The 3sσ level of OLi¹⁰⁺ at R = 0.8 bohr

An electron in ℝ³ has H = −½Δ − 8/r_A − 3/r_B in atomic units, with A and B fixed 0.8 apart. In ξ = (r_A+r_B)/0.8 and η = (r_B−r_A)/0.8, 3sσ has axial angular momentum m = 0, 2 nodes in ξ and no node in η. We enclose the 3sσ eigenvalue E.

Bounds are rounded outwards (lower ones down, upper ones up). Gaps and percentages come from the printed numbers, unless stated otherwise.

At R = 0 the level is the 3s state of charge 11, at −121/18. At large R, 3sσ becomes A's n = 3 parabolic state with n₁ = 2, n₂ = 0, at −32/9.

With E = −(25/8)p², 2r_Ar_B(H−E) splits into
X = −∂(ξ²−1)∂ + p²(ξ²−1) − 8.8ξ on ξ > 1 and Y = −∂(1−η²)∂ + p²(1−η²) − 4η on |η| < 1.
Let α be X's third eigenvalue, and β Y's lowest. Both grow with p, and they cancel at the p of 3sσ. So any p and λ with α ≥ λ ≥ −β prove E ≥ −(25/8)p², and the reverse inequalities prove the reverse.

For a lower bound take p = 1.29 and λ = 1, and put ν = 8.8/2p = 440/129 and x = 2.58(ξ−1). Expand in Laguerre functions, f = e^(−x/2) Σ cₖLₖ(x). X is the diagonal 5.16(k+1/2) − ν(ν−1) − 8.8, plus D†D with D = x d/dx + x/2 − 311/129. D†D is a sum of squares that link neighbouring k. Dropping the squares that reach k ≥ 4 can only lower X − 1. It leaves a diagonal tail ≥ 5.19 and this form, exact in the proof and rounded here:
−15.44c₀² − 10.28c₁² − 5.123c₂² + 0.03694c₃² + (2.411c₀ + c₁)² + (1.411c₁ + 2c₂)² + (0.4109c₂ + 3c₃)².
Gaussian elimination, here and below on the exact form, gives the pivots −9.63 (c₀), −6.69 (c₁), 0.236 (c₂), 2.60 (c₃). Each negative one counts an eigenvalue under λ, and with 2 negative pivots, α ≥ 1.

On series Σ (2l+1)uₗPₗ(η) of Legendre polynomials, Y + 1 has the form Σ [(2l+1)(l²+l−3)uₗ² + 4(l+1)(uₗ−uₗ₊₁)² + 1.6641(l+1)(l+2)(uₗ−uₗ₊₂)²/(2l+3)]. Dropping the squares that reach l ≥ 4 leaves a tail ≥ 17 and this symmetric 4×4 band matrix:
l | diagonal | to l+1 | to l+2 | pivot
0 | 2.109 | −4 | −1.109 | 2.11
1 | 11.00 | −8 | −1.997 | 3.41
2 | 36.11 | −12 | – | 5.60
3 | 77.00 | – | – | 18.6
With no negative pivot, β ≥ −1 and E ≥ −(25/8)(1.29)² ≥ −5.201.

For an upper bound keep every square, but set the coefficients with k ≥ 4 or l ≥ 4 to zero, which can only raise α and β. At p = 1.28, λ = 0.9 and ν = 55/16, X − 0.9 gives
−15.52c₀² − 10.40c₁² − 5.279c₂² − 0.1589c₃² + (2.438c₀ + c₁)² + (1.438c₁ + 2c₂)² + (0.4375c₂ + 3c₃)² + (−0.5625c₃)²,
with pivots −9.58 (c₀), −6.71 (c₁), 0.144 (c₂), −2.81 (c₃), so α < 0.9. Y + 0.9 gives Σ [(2l+1)(l²+l−3.1)uₗ² + 4(l+1)(uₗ−uₗ₊₁)² + 1.6384(l+1)(l+2)(uₗ−uₗ₊₂)²/(2l+3)], which is about −0.91 at (u₀, u₁, u₂, u₃) = (8, 4, 1, 0). So β < −0.9 and E < −5.120.

Keeping N Laguerre and L Legendre terms, and tuning p, gives these bounds on E. The spreads are the distances between the two bounds on α, and on β, at the true p.
N | L | α spread | β spread | lower | upper | gap/(−E) | time
0 | 0 | – | – | −8.98 | none | – | 8 ms
4 | 2 | 0.005 | 2 | −5.90 | −5.00 | 17% | 10 ms
4 | 4 | 0.005 | 0.04 | −5.172 | −5.153 | 0.37% | 8 ms
5 | 6 | 0.0004 | 5×10⁻⁵ | −5.15570 | −5.15550 | 0.0039% | 6 ms
6 | 8 | 5×10⁻⁵ | 1×10⁻⁸ | −5.155624 | −5.155604 | 0.00039% | 6 ms
8 | 8 | 1×10⁻⁶ | 1×10⁻⁸ | −5.15561636 | −5.15561587 | 9.5×10⁻⁶% | 8 ms
The first row, with no squares, solves 10p + 4.4/p − 19.36/p² = 12.8. With long cuts but one whole group of squares omitted, the bound is −7.11 without D†D (38% too low), −5.96 without 4(1−η) (16% too low) and −5.48 without p²(1−η²) (6.3% too low).

Uncertified, the eigenfunctions of X and Y for 3sσ have ⟨ξ⟩ = 2.521, ⟨ξ²⟩ = 8.713, ⟨η⟩ = 0.694 and ⟨η²⟩ = 0.566. So ⟨1/r_A⟩ = (5/2)(2.521 + 0.694)/(8.713 − 0.566) = 0.987, ⟨1/r_B⟩ = (5/2)(2.521 − 0.694)/(8.713 − 0.566) = 0.561. Their unrounded values give ⟨−½Δ⟩ = 4.42 and, by the virial theorem, dE/dR = 0.92.

Changing B's charge at R = 0.8, cuts that reach a gap of 0.01% before rounding give:
Z_B | p | N | L | E
0 | 1.1 | 4 | 6 | [−3.5556, −3.5555]
0.75 | 1.1 | 4 | 6 | [−3.9407, −3.9402]
1.5 | 1.2 | 5 | 6 | [−4.3356, −4.3354]
2.25 | 1.2 | 5 | 6 | [−4.7405, −4.7403]
3 | 1.3 | 5 | 6 | [−5.1557, −5.1555]
3.75 | 1.3 | 5 | 6 | [−5.5818, −5.5815]
4.5 | 1.4 | 5 | 6 | [−6.0198, −6.0195]